Temple's bound for H₅⁴⁺ as a piece of the face-centred cubic lattice

Nuclei 1–5, each of charge 1, are fixed at (0,0,0), (0,1,1), (1,0,1), (2,1,1) and (3,2,1), in units of 2.5/√2. An electron in ℝ³, at distances r₁, …, r₅ from them, has H = −½Δ − 1/r₁ − … − 1/r₅ in atomic units. We enclose its ground energy E from a trial function's mean ⟨H⟩ and variance σ².

Bounds are rounded outwards (lower ones down, upper ones up), and gaps come from the printed numbers. Each basis's ⟨H⟩ and Eckart's numerator are rounded up, and ρ and Eckart's denominator down.

The point group is C₁, and no two sites are equivalent. The distances, which the sums use unrounded, are
site | to 1 | to 2 | to 3 | to 4 | to 5 | others' charge/distance, summed | ⟨H⟩ in its 1s orbital
1 | 0 | 2.5 | 2.5 | 4.33 | 6.61 | 1.18 | −1.66
2 | 2.5 | 0 | 2.5 | 3.54 | 5.59 | 1.26 | −1.74
3 | 2.5 | 2.5 | 0 | 2.5 | 5 | 1.40 | −1.87
4 | 4.33 | 3.54 | 2.5 | 0 | 2.5 | 1.31 | −1.79
5 | 6.61 | 5.59 | 5 | 2.5 | 0 | 0.930 | −1.42

If ρ is at most the next level, then ⟨(H−E)(H−ρ)⟩ ≥ 0, so E ≥ ⟨H⟩ − σ²/(ρ − ⟨H⟩) once ⟨H⟩ < ρ. Birman–Schwinger with N Sturmian shells on each of the 5 sites and a bounded tail certifies these floors under the first three levels:
N | lowest | second | third | time
2 | −2.81 | −2.76 | −2.72 | 30 ms
4 | −2.15 | −1.92 | −1.78 | 50 ms
6 | −2.06 | −1.80 | −1.62 | 0.2 s
8 | −2.05 | −1.78 | −1.59 | 1.4 s
9 | −2.040 | −1.769 | −1.580 | 2.8 s
So take ρ = −1.77.

As a first trial function u, add up
4e^(−r₁²);
e^(−0.12r₂²) + 6e^(−r₂²);
2e^(−0.12r₃²) + 10e^(−r₃²);
e^(−0.12r₄²) + 6e^(−r₄²);
e^(−r₅²).
With T = −½Δ and V = T − H, normalized u has ⟨T⟩ = 0.460, ⟨V⟩ = 2.380, ‖Tu‖² = 0.880, 2⟨Tu,Vu⟩ = 3.344 and ⟨V²⟩ = 6.655. So ⟨H⟩ is in [−1.920, −1.919] and σ² = ‖Hu‖² − ⟨H⟩² ≈ 0.880 − 3.344 + 6.655 − 3.684, from unrounded integrals, is at most 0.508, which gives E ≥ −1.920 − 0.508/0.149 ≥ −5.33.

Now give each site Gaussians with exponents 0.025×2.5ʲ, j = 0–31 for s, 1–10 for p, 1–6 for d and 2–4 for f; the interval integrals take 9.1 s. Temple uses the Ritz vector, and Lehmann's bound is Temple's maximized over the basis, which grows in j or in angular momentum, whichever gives the smaller σ². The split is the percentage of σ² within 0.12 of a site, from 0.12 to 1.2, and beyond 1.2 (uncertified).
basis | size | ⟨H⟩ | σ² ≤ | split | Temple | Lehmann | its gap/(−E)
s, j≤3 | 20 | −1.953 | 0.377 | 36/51/13 | −4.02 | −3.87 | 94%
s, j≤6 | 35 | −1.999 | 0.257 | 73/18/9 | −3.13 | −2.97 | 48%
s, j≤10 | 55 | −2.001 | 0.0886 | 49/24/27 | −2.39 | −2.34 | 17%
sp, j≤10 | 205 | −2.031 | 0.0428 | 92/4/4 | −2.20 | −2.19 | 7.8%
sp, j≤15 | 230 | −2.0314 | 0.00735 | 56/19/25 | −2.060 | −2.059 | 1.4%
sp, j≤20 | 255 | −2.0314 | 0.00368 | 13/37/50 | −2.046 | −2.045 | 0.67%
spd, j≤20 | 405 | −2.03244 | 0.000627 | 68/17/15 | −2.0349 | −2.0347 | 0.11%
spd, j≤25 | 430 | −2.032446 | 0.000259 | 22/41/37 | −2.03344 | −2.03324 | 0.039%
spdf, j≤25 | 535 | −2.032473 | 7.84×10⁻⁵ | 62/21/17 | −2.03278 | −2.03272 | 0.012%
spdf, j≤31 | 565 | −2.0324732 | 3.84×10⁻⁵ | 22/44/34 | −2.032620 | −2.032563 | 0.0044%
In the last row Temple's bound is 3.84×10⁻⁵/0.262 ≈ 0.00015 under ⟨H⟩, and beats the Sturmian floor −2.040.

Raising the top exponent from 238 to 23283 divides σ² by 5.8 and lifts Temple's bound by 0.14, while the unrounded ⟨H⟩ moves by 6×10⁻⁶. A missing cusp costs variance in proportion to (charge × ψ)² at the site. The best ψ has |ψ| = 0.21 at {1}, |ψ| = 0.27 at {2}, |ψ| = 0.43 at {3}, |ψ| = 0.23 at {4} and |ψ| = 0.029 at {5}, which, counting every site, predicts shares of 12%, 20%, 52%, 15% and <1%; within 0.12 of the sites, the row sp, j≤10 has 12%, 21%, 52%, 14% and <1%.

Leaving out some of the 565 functions moves the two unrounded bounds as follows:
left out | ⟨H⟩ rises by | Lehmann falls by
j>10 | 6.2×10⁻⁶ | 0.14
exponents up to 0.0625 | 4.7×10⁻⁷ | 5.1×10⁻⁶
p | 0.0023 | 0.027
d | 0.00071 | 0.0075
f | 2.7×10⁻⁵ | 0.00053
those on {1} | 0.0061 | 0.0083
those on {2} | 0.011 | 0.016
those on {3} | 0.027 | 0.22
those on {4} | 0.0074 | 0.0044
those on {5} | 0.00013 | 0.00034

The second level's floor from N = 2, −2.76, is under E itself and can't serve as ρ. With ρ = −1.92 from N = 4, Temple's last gap would be 0.00034 in place of 0.00015. Lehmann's method with two levels under ρ = −1.58 gives E ≥ −2.032525. Its floor for the second level, with the second Ritz value, puts that level in [−1.75832, −1.75820], which is [0.27415, 0.27433] above E. By Eckart's inequality, at most (⟨H⟩ − E)/(ρ − E) ≤ 5.2×10⁻⁵/0.262 ≤ 0.00020 of the last Ritz vector's squared norm lies outside the true state. Altogether −2.032525 ≤ E ≤ −2.0324732.